The hyperfine ground state of a quantum dot with 117 nuclei

A spin 1/2, S₁, has H = Σ A S₁·I (model values, MHz) with 1 × ⁷⁵As (I = 3/2, A = 60), 6 × ²⁷Al (I = 5/2, A = 24), 12 × ⁷¹Ga (I = 3/2, A = 15), 24 × ⁷¹Ga (I = 3/2, A = 6), 24 × ⁷¹Ga (I = 3/2, A = 4) and 50 × ⁷⁵As (I = 3/2, A = 2). Bound the lowest energy E₀.

Bounds are rounded outwards (lower ones down, upper ones up), term by term in the sums for δ. Errors come from the printed bounds.

E₀ is at least the sum of the minima of H's parts, and for spins a ≤ b a dot product lies between −a(b+1) and ab. Nucleus by nucleus, E₀ ≥ −60×(1/2)×(3/2 + 1) − 6×24×(1/2)×(5/2 + 1) − 12×15×(1/2)×(3/2 + 1) − 24×6×(1/2)×(3/2 + 1) − 24×4×(1/2)×(3/2 + 1) − 50×2×(1/2)×(3/2 + 1) = −977.

Call the groups' total spins S₂ to S₇. A star of bonds has no sign problem, so by Perron–Frobenius the ground state has each at its largest size, K = 3/2 for S₂, 6×5/2 = 15 for S₃, 12×3/2 = 18 for S₄, 24×3/2 = 36 for S₅, 24×3/2 = 36 for S₆ and 50×3/2 = 75 for S₇. Lieb–Mattis gives its total spin, S = |3/2 + 15 + 18 + 36 + 36 + 75 − 1/2| = 181. The collinear state gives E₀ ≤ −(1/2)×(60×3/2 + 24×15 + 15×18 + 6×36 + 4×36 + 2×75) = −615, and group by group E₀ ≥ −60×(1/2)×(3/2 + 1) − 24×(1/2)×(15 + 1) − 15×(1/2)×(18 + 1) − 6×(1/2)×(36 + 1) − 4×(1/2)×(36 + 1) − 2×(1/2)×(75 + 1) = −670.5.

Slice the couplings into nested layers, each with one coupling to a sum of spins S(…):
  36 S₁·S₂ ≥ −36×(1/2)×(3/2 + 1) = −45
  9 S₁·S(2,3) ≥ −9×(1/2)×(33/2 + 1) = −78.75
  9 S₁·S(2,3,4) ≥ −9×(1/2)×(69/2 + 1) = −159.75
  2 S₁·S(2,3,4,5) ≥ −2×(1/2)×(141/2 + 1) = −71.5
  2 S₁·S(2…6) ≥ −2×(1/2)×(213/2 + 1) = −107.5
  2 S₁·S(2…7) ≥ −2×(1/2)×(363/2 + 1) = −182.5
So E₀ ≥ −645.

For spin 1/2 and A > 0 the ground state has every group up and the central spin down, mixed with single flip-flops. Its energy is −ΣAK/2 − δ, where the secular equation reads δ = Σ A²K/(2ΣAK + 2δ − A). Here 2ΣAK = 2460 and A²K = 60²×3/2 = 5400, 24²×15 = 8640, 15²×18 = 4050, 6²×36 = 1296, 4²×36 = 576, 2²×75 = 300. The right side falls with δ, so upper and lower bounds alternate, starting from half the largest A:
  δ ≤ 30 gives δ ≥ 5400/2460 + 8640/2496 + 4050/2505 + 1296/2514 + 576/2516 + 300/2518 ≥ 2.195 + 3.461 + 1.616 + 0.515 + 0.228 + 0.119 = 8.134
  δ ≥ 8.134 gives δ ≤ 5400/2416.268 + 8640/2452.268 + 4050/2461.268 + 1296/2470.268 + 576/2472.268 + 300/2474.268 ≤ 2.235 + 3.524 + 1.646 + 0.525 + 0.233 + 0.122 = 8.285
  δ ≤ 8.285 gives δ ≥ 5400/2416.57 + 8640/2452.57 + 4050/2461.57 + 1296/2470.57 + 576/2472.57 + 300/2474.57 ≥ 2.2345 + 3.5228 + 1.6452 + 0.5245 + 0.2329 + 0.1212 = 8.2811
  δ ≥ 8.2811 gives δ ≤ 5400/2416.5622 + 8640/2452.5622 + 4050/2461.5622 + 1296/2470.5622 + 576/2472.5622 + 300/2474.5622 ≤ 2.2346 + 3.5229 + 1.6453 + 0.5246 + 0.233 + 0.1213 = 8.2817
So E₀ ≥ −(2460/4 + 8.2817) = −623.2817, and E₀ ≤ −623.2811.

From above, couple spins of sizes a and b to c (a ⊗ b → c), step by step. In a coupled state Sᵢ acts as gᵢS(X) (projection theorem), with g = 1 at first. Joining X to Y adds the energy G times the product S(X)·S(Y), where G = Σ A gᵢgⱼ over the bonds between them:
  Align S(2,3,4,5) to 141/2: g = 1/47 for spin 3/2, 10/47 for spin 15, 12/47 for spin 18 and 24/47 for spin 36.
  Align S(6,7) to 111: g = 12/37 for spin 36 and 25/37 for spin 75.
  S₁ with S(2,3,4,5), 1/2 ⊗ 141/2 → 70: product (4970 − 0.75 − 5040.75)/2 = −35.75, G = 60×(1/47) + 24×(10/47) + 15×(12/47) + 6×(24/47) = 624/47, energy −22308/47; g scales by (0.75 − 35.75)/4970 = −1/142 and 143/142.
  S(1…5) with S(6,7), 70 ⊗ 111 → 181: product (32942 − 4970 − 12432)/2 = 7770, G = 4×(−1/142)×(12/37) + 2×(−1/142)×(25/37) = −49/2627, energy −10290/71.
So E₀ ≤ −22308/47 − 10290/71 < −619.56, with S = 181.

Diagonalizing 7 states certifies −623.2815 ≤ E₀ ≤ −623.2814 MHz. Measured from the upper end, and relative to the 8.2814 that it gains below the collinear state, the errors are 4271% for nuclei, 570% for groups, 262% for layers, <0.01% for δ's lower bound on E₀ and 45% for the coupled state. At total Sᶻ = 181, ⟨Sᶻ⟩ ≈ −0.493 for S₁, 1.498 for S₂, 14.997 for S₃, 17.999 for S₄, 36.000 for S₅, 36.000 for S₆ and 75.000 for S₇, which add up to it apart from rounding.